A Schur complement for the Bose–Hubbard model on a ring of seven sites

The bonds ⟨ij⟩ are 1–2, 1–7, 2–3, 3–4, 4–5, 5–6, 6–7. N bosons have H = −Σ t(bᵢ†bⱼ + bⱼ†bᵢ) + Σ U nᵢ(nᵢ − 1)/2. Enclose the lowest eigenvalue E₀ for
  (a) N = 2; t = 1; U = 1
  (b) N = 2; t = 1; U = 8
  (c) N = 2; t = 2; U = 1
  (d) N = 2; t = 1; U = 3

Bounds, including intermediate ones, are rounded outwards (lower ones down, upper ones up). Percentages come from the rounded numbers as printed.

(a) Use the symmetric wavefunction ψ of the N positions, labelled by the sites' occupations. A hop from a site with n bosons then carries a factor n. No off-diagonal element is positive, so by Perron–Frobenius some ground state is nonnegative and has every symmetry. Up to the site permutations (1 2 3 4 5 6 7) and (1 2)(3 7)(4 6), the amplitudes (with their weights) are ψ₁ on 2000000 (7), ψ₂ on 1100000 (14), ψ₃ on 1010000 (14), ψ₄ on 1001000 (14). The weight w counts the configurations that share an amplitude, times N!/Π nᵢ!. H is symmetric for the squared norm Σ wψ², and ⟨H⟩ = Σ wψ(Hψ)/Σ wψ². On the amplitudes, H acts as
  (Hψ)₁ = ψ₁ − 4ψ₂
  (Hψ)₂ = −2ψ₁ − 2ψ₃
  (Hψ)₃ = −2ψ₂ − 2ψ₄
  (Hψ)₄ = −2ψ₃ − 2ψ₄

Single out ψ₄, which has the lowest diagonal entry. Call its index a, and write Hₐₖ for the coefficient of ψₖ in (Hψ)ₐ. The block Q of the other amplitudes has no positive off-diagonal element. So for any positive vector u, it exceeds the diagonal matrix of the ratios dₖ = (Qu)ₖ/uₖ by a sum of squares. Eliminating those amplitudes then proves H ≥ E, if E is below every dₖ and Σₖ HₐₖHₖₐ/(dₖ − E) ≤ Hₐₐ − E. With u = (27, 33, 37) the ratios are −35/9, −128/33, −66/37, and E = −3.9 passes:
  4/(−66/37 + 3.9) ≤ 1.8902 ≤ −2 + 3.9 = 1.9.

For an upper bound, ψ = (5, 6, 7, 7) has Hψ = (−19, −24, −26, −28) and ⟨H⟩ = (−665 − 2016 − 2548 − 2744)/(175 + 504 + 686 + 686) = −1139/293 ≤ −3.8873. Second-order perturbation theory, Hₐₐ − Σₖ HₐₖHₖₐ/(Hₖₖ − Hₐₐ), gives −2 − 2 = −4, provably too low.

Hence −3.9 ≤ E₀ ≤ −3.8873, a gap of 0.33% of the trial energy's depth below the best unsymmetrized configuration (at 0). Numerically (uncertified) E₀ ≈ −3.8903, so the lower bound has 76% of the slack.

(b) Now
  (Hψ)₁ = 8ψ₁ − 4ψ₂
  (Hψ)₂ = −2ψ₁ − 2ψ₃
  (Hψ)₃ = −2ψ₂ − 2ψ₄
  (Hψ)₄ = −2ψ₃ − 2ψ₄

Single out ψ₄. With u = (2, 5, 7) the ratios are −2, −18/5, −10/7, and E = −3.74 passes:
  4/(−10/7 + 3.74) ≤ 1.7306 ≤ −2 + 3.74 = 1.74.

With u = (8, 23, 34) the ratios are −7/2, −84/23, −23/17, and E = −3.71 passes:
  4/(−23/17 + 3.71) ≤ 1.6971 ≤ −2 + 3.71 = 1.71.

For an upper bound, ψ = (2, 6, 9, 10) has Hψ = (−8, −22, −32, −38) and ⟨H⟩ = (−112 − 1848 − 4032 − 5320)/(28 + 504 + 1134 + 1400) = −808/219 ≤ −3.6894. Second-order perturbation theory gives −2 − 2 = −4, provably too low.

Hence −3.71 ≤ E₀ ≤ −3.6894, a gap of 0.56% of the trial energy's depth below the best unsymmetrized configuration (at 0). Numerically E₀ ≈ −3.6927, so the lower bound has 84% of the slack.

(c) Now
  (Hψ)₁ = ψ₁ − 8ψ₂
  (Hψ)₂ = −4ψ₁ − 4ψ₃
  (Hψ)₃ = −4ψ₂ − 4ψ₄
  (Hψ)₄ = −4ψ₃ − 4ψ₄

Single out ψ₄. With u = (28, 31, 33) the ratios are −55/7, −244/31, −124/33, and E = −7.89 passes:
  16/(−124/33 + 7.89) ≤ 3.8719 ≤ −4 + 7.89 = 3.89.

For an upper bound, ψ = (7, 8, 8, 8) has Hψ = (−57, −60, −64, −64) and ⟨H⟩ = (−2793 − 6720 − 7168 − 7168)/(343 + 896 + 896 + 896) = −3407/433 ≤ −7.8683. Second-order perturbation theory gives −4 − 4 = −8, provably too low.

Hence −7.89 ≤ E₀ ≤ −7.8683, a gap of 0.28% of the trial energy's depth below the best unsymmetrized configuration (at 0). Numerically E₀ ≈ −7.8755, so the lower bound has 67% of the slack.

(d) Now
  (Hψ)₁ = 3ψ₁ − 4ψ₂
  (Hψ)₂ = −2ψ₁ − 2ψ₃
  (Hψ)₃ = −2ψ₂ − 2ψ₄
  (Hψ)₄ = −2ψ₃ − 2ψ₄

Single out ψ₄. With u = (5, 8, 10) the ratios are −17/5, −15/4, −8/5, and E = −3.81 passes:
  4/(−8/5 + 3.81) ≤ 1.8100 ≤ −2 + 3.81 = 1.81.

With u = (16, 27, 35) the ratios are −15/4, −34/9, −54/35, and E = −3.79 passes:
  4/(−54/35 + 3.79) ≤ 1.7801 ≤ −2 + 3.79 = 1.79.

For an upper bound, ψ = (3, 5, 7, 8) has Hψ = (−11, −20, −26, −30) and ⟨H⟩ = (−231 − 1400 − 2548 − 3360)/(63 + 350 + 686 + 896) = −359/95 ≤ −3.7789. Second-order perturbation theory gives −2 − 2 = −4, provably too low.

Hence −3.79 ≤ E₀ ≤ −3.7789, a gap of 0.29% of the trial energy's depth below the best unsymmetrized configuration (at 0). Numerically E₀ ≈ −3.7819, so the lower bound has 73% of the slack.